Band bottom of a rectangular array of antidots with plane group p2mm

A particle in the infinite continuum has H = −∇²/(4π²) + V. The cell is spanned by perpendicular vectors of lengths 1 and 0.8. With centres in fractional coordinates, V = 1.5 in discs of radius 0.13 centred at (1/4, 0) and (3/4, 0); V = 1.5 in a disc of radius 0.19 centred at (1/2, 1/2); and V = 0 elsewhere. Bound its least energy E₀.

Bounds are rounded outwards (lower ones down, upper ones up), and each term in a sum's upper bound is rounded up. Percentage widths come from the printed numbers.

The discs fill f = 2×π×0.13²/0.8 ≈ 0.13273 and π×0.19²/0.8 ≈ 0.14176 of the cell. So ⟨V⟩ ≈ 0.4117, its variance is σ² ≈ 0.44808, and 0 ≤ E₀ ≤ 0.412. Wave vectors are listed in the reciprocal basis, so exp(2πi G·r) is periodic for integers G = (h, j), and |G|² = h² + 1.5625j². The ground state is periodic, and every wave but the constant has kinetic energy t = |G|² ≥ 1. Temple's bound is ⟨V⟩ − σ²/(1 − ⟨V⟩) ≥ −0.350, no better than min V. Capping all those t at 1 lowers H to 1 + V minus the projector on the constant. So E is a lower bound if 1 + V − E is positive, with harmonic mean at least 1. At E = 0.177 that mean is 1/(0.13273/2.323 + 0.14176/2.323 + 0.72551/0.823) ≈ 1.0003.

The Fourier coefficients are V(G) = Σ V f F S, where F = 2J₁(x)/x at x = 2π|G| × radius, and S is the mean of exp(−2πi G·r) over the centres. Let w sum |V(G)|² over a set of equivalent G, so that by Parseval the w total σ². Off the constant, H ≥ t, so by the Schur complement any E below 1 with Σ w/(t − E) ≤ ⟨V⟩ − E is a lower bound. Try E = 0.25, with F and w calculated from unrounded values:

G | count | t | x | F | S | w | w/(t − 0.25) ≤
(1, 0) | 2 | 1 | 0.82, 1.19 | 0.919, 0.832 | 0, −1 | 0.06262 | 0.0835
(0, 1) | 2 | 1.5625 | 1.02, 1.49 | 0.875, 0.746 | 1, −1 | 0.000484 | 0.0004
(1, 1) | 4 | 2.5625 | 1.31, 1.91 | 0.801, 0.608 | 0, 1 | 0.06684 | 0.0290
(2, 0) | 2 | 4 | 1.63, 2.39 | 0.702, 0.438 | −1, 1 | 0.00433 | 0.0012
(2, 1) | 4 | 5.5625 | 1.93, 2.82 | 0.603, 0.287 | −1, −1 | 0.1311 | 0.0247
(0, 2) | 2 | 6.25 | 2.04, 2.98 | 0.562, 0.231 | 1, 1 | 0.05184 | 0.0087
(1, 2) | 4 | 7.25 | 2.20, 3.21 | 0.506, 0.159 | 0, −1 | 0.00457 | 0.0007
(3, 0) | 2 | 9 | 2.45, 3.58 | 0.415, 0.058 | 0, −1 | 0.000301 | 0.0001

The remaining 0.126, or 28% of σ², has t ≥ 10.25 and adds at most 0.0126. The total, 0.1609, is under ⟨V⟩ − E ≥ 0.1617, so E₀ ≥ 0.25, which beats 0.177.

Now keep all waves below t = Λ, and write [g] for a function's matrix in them. Schur's bound subtracts ([V²] − [V]²)/(Λ − E) from [V]. Capping the kinetic energy at Λ replaces [V] by [1/(Λ + V − E)]⁻¹ − Λ + E, since a positive g is at least [1/g]⁻¹. Either way, E is a lower bound if t plus that matrix has no eigenvalue below E.

waves | Λ | Ritz (upper) | Schur | capped | width/(⟨V⟩ − E₀) | time
1 | 1 | 0.42 | −0.03 | 0.17 | 234% | 3 ms
9 | 4 | 0.330 | 0.267 | 0.280 | 47% | 3 ms
23 | 10.25 | 0.3082 | 0.2989 | 0.2997 | 8.0% | 4 ms
71 | 29 | 0.3055 | 0.3036 | 0.3036 | 1.8% | 11 ms
199 | 80.6 | 0.30502 | 0.30460 | 0.30460 | 0.39% | 51 ms
603 | 239 | 0.304892 | 0.304816 | 0.304817 | 0.070% | 0.6 s

So 0.304817 ≤ E₀ ≤ 0.304892. From 71 waves on, the width falls about as Λ^−1.5. The Ritz state has kinetic energy 0.087, and 8.6% and 5.9% of its weight in the two sets of discs, which fill 13% and 14%.

Second-order perturbation theory has Σw/t ≈ 0.0626 + 0.0003 + 0.0261 + 0.0011 + 0.0236 + 0.0083 + 0.0006 + 3×10⁻⁵, plus at most 0.0123. Its energy, in [0.276, 0.290], is provably too low.

At other strengths:

V scaled by | ⟨V⟩ | capped, one wave | E₀ from 199 waves
−1 | −0.412 | −0.939 | [−0.5572, −0.5564]
0.25 | 0.103 | 0.079 | [0.0952, 0.0954]
1 | 0.412 | 0.177 | [0.30460, 0.30502]
4 | 1.647 | 0.243 | [0.6240, 0.6267]